A lower bound from overlapping impurity models for a C₁₄H₁₄ cation with one hexagon in the Hubbard model

The neutral parent is C₁₄H₁₄, with the SMILES [CH2]C([CH2])=CC1=CC=CC(=C)C1=CC=C. Its 14 carbons, numbered in that order, have one π orbital each, and the 14 bonds are 1–2–3, 4–5–…–10, 11–12–13–14, 2–4, 5–11 and 9–11. The Hamiltonian is H = −t Σ hᵢⱼ + U Σ nᵢ↑nᵢ↓, where hᵢⱼ = Σσ (c†ᵢσ cⱼσ + h.c.) hops along a bond. Here t = 1 and U = 2, so energies are in units of t.

We bound E₀, the lowest energy of this finite lattice model with 13 π electrons, by writing H as small impurity models plus free electrons.

Bounds are rounded outwards (lower ones down, upper ones up). Gaps and their percentages come from the printed numbers.

The Hückel levels are ±2.330, ±1.812, ±1.549, ±1.287, ±1.059, ±0.337 and 0 (twice), so 13 free electrons leave an open shell, with one in the two orbitals at 0. The best determinant found gives −11.149 and a matrix-product state of bond dimension 320 gives E₀ ≤ −11.970. The difference, 0.821, serves as the correlation energy.

Let P be the spin-summed density matrix of free electrons at a temperature τ. For τ = 0.5, the best of seven tried for single atoms, the chemical potential is −0.18 and the occupations, each rounded from its full value, are 1.97, 1.93, 1.88, 1.80, 1.71, 1.16, 0.83 (×2), 0.53, 0.16, 0.10, 0.06, 0.04 and 0.01. In P, atom i is tied to just one other orbital, its bath fᵢ ∝ Σ Pᵢⱼcⱼ over j ≠ i. Since 2n↑n↓ = (n − 1)² + (n − 1), we take from H, for each atom, the two-orbital piece (nᵢ − 1)² − vΣσ(c†ᵢσfᵢσ + h.c.) + a(nᵢ − 1) + b(Σσ f†ᵢσfᵢσ − 1), with fᵢ normalized. What remains has no interaction, and the lowest energies of all the parts add up to a lower bound, although the fᵢ overlap. A piece's lowest energy is taken over all electron numbers. Below, fᵢ is row i of 100P, rounded and without its smallest entries, for the first of the equivalent atoms; v, a and b are tuned; and the slack is the piece's mean in the symmetry-averaged trial state less its bound.

atoms | fᵢ ∝ | v | a | b | energy ≥ | slack
1, 3 | 55c₂ − 8c₅ + 5c₃ + 4c₄ | 0.19 | 0.55 | 0.09 | −0.1502 | 0.129
2 | 55c₁ + 55c₃ + 48c₄ − 6c₆ − 5c₁₁ | 0.91 | 0.54 | 0.37 | −1.3919 | 0.067
4 | 51c₅ + 48c₂ − 7c₇ − 7c₁₂ + 4c₁ + 4c₃ − 4c₉ + 3c₆ + 3c₁₁ | 0.32 | 0.51 | 0.2 | −0.3266 | 0.128
5 | 51c₄ + 51c₆ + 45c₁₁ − 13c₈ − 8c₁ − 8c₃ − 7c₁₃ − 5c₁₀ | 0.64 | 0.48 | 0.31 | −0.8792 | 0.063
6 | 57c₇ + 51c₅ − 13c₉ − 6c₂ − 5c₁₂ + 3c₄ + 3c₈ − 3c₁₀ | 0.39 | 0.5 | 0.27 | −0.4352 | 0.077
7 | 58c₈ + 57c₆ − 13c₁₁ − 8c₁₀ − 7c₄ + 3c₁₃ | 0.57 | 0.47 | 0.3 | −0.7498 | 0.049
8 | 58c₇ + 50c₉ − 13c₅ − 5c₁₂ + 4c₁₀ + 3c₆ | 0.36 | 0.47 | 0.24 | −0.3850 | 0.089
9 | 58c₁₀ + 50c₈ + 44c₁₁ − 13c₆ − 6c₁₃ − 4c₄ | 0.77 | 0.43 | 0.32 | −1.1212 | 0.061
10 | 58c₉ − 9c₁₂ − 8c₇ − 5c₅ + 4c₈ − 3c₆ + 3c₁₁ | 0.27 | 0.52 | 0.16 | −0.2587 | 0.111
11 | 51c₁₂ + 45c₅ + 44c₉ − 13c₇ − 10c₁₄ − 5c₂ + 3c₄ + 3c₁₀ + 3c₁₃ | 0.47 | 0.43 | 0.23 | −0.5716 | 0.103
12 | 55c₁₃ + 51c₁₁ − 9c₁₀ − 7c₄ − 5c₆ − 5c₈ + 5c₁₄ | 0.43 | 0.54 | 0.31 | −0.5037 | 0.107
13 | 64c₁₄ + 55c₁₂ − 7c₅ − 6c₉ + 3c₇ + 3c₁₁ | 0.57 | 0.27 | 0.24 | −0.7450 | 0.053
14 | 64c₁₃ − 10c₁₁ + 5c₁₂ | 0.38 | 0.48 | 0.26 | −0.4176 | 0.079

The 14 pieces add up to at least −8.0859. H's one-body matrix less theirs has eigenvalues e = −1.938, −1.400, −1.257, −0.987, −0.805, −0.590, −0.586, −0.585, −0.583, −0.578, −0.529, −0.323, −0.270 and 0.301, and the remainder is Σ e(n − 1) over those orbitals, plus (U/2)(13 − 14) = −1. With 13 electrons Σ e(n − 1) is at least −4.410, so E₀ ≥ −1 − 4.41 − 8.0859 = −13.4959. The 14 pieces' slacks add up to 1.245, which is 82% of the 1.5259 between this and the upper bound.

With P unrounded, τ sets how far the baths reach. A piece can also be a bond with its baths (orthogonalized to it and each other), any one-body terms and tuned shares of U. Each bound is found and verified in about 0.2 s for atoms and 1.4 s for bonds, and gaps are shares of the correlation energy.

τ | neighbours' share of Σ Pᵢⱼ², i ≠ j | E₀ ≥ from 14 atoms | gap | E₀ ≥ from 14 bonds | gap
0.1 | 87% | −13.868 | 231% | −12.679 | 86%
0.2 | 91% | −13.667 | 207% | −12.666 | 85%
0.3 | 93% | −13.543 | 192% | −12.620 | 79%
0.5 | 96% | −13.494 | 186% | −12.532 | 68%
0.7 | 98% | −13.527 | 190% | −12.508 | 66%
1 | 99% | −13.616 | 200% | −12.539 | 69%
2 | 99.9% | −13.752 | 217% | −12.646 | 82%

Without baths, the bounds and gaps are −16.747 (582%) for atoms, −15.238 (398%) for bonds, −13.776 (220%) for triples and −12.823 (104%) for connected sets of four. At best, −12.508 ≤ E₀ ≤ −11.970. At other U, the best of those temperatures give:

U | best determinant | E₀ ≤ | τ | E₀ ≥ from atoms | gap | τ | E₀ ≥ from bonds | gap
0.5 | −15.290 | −15.353 | 0.1 | −15.659 | 486% | 0.1 | −15.452 | 157%
1 | −13.853 | −14.098 | 0.2 | −14.845 | 305% | 0.1 | −14.354 | 104%
4 | −7.349 | −9.003 | 1 | −11.437 | 147% | 1 | −9.979 | 59%
8 | −4.491 | −6.154 | 2 | −9.341 | 192% | 2 | −7.667 | 91%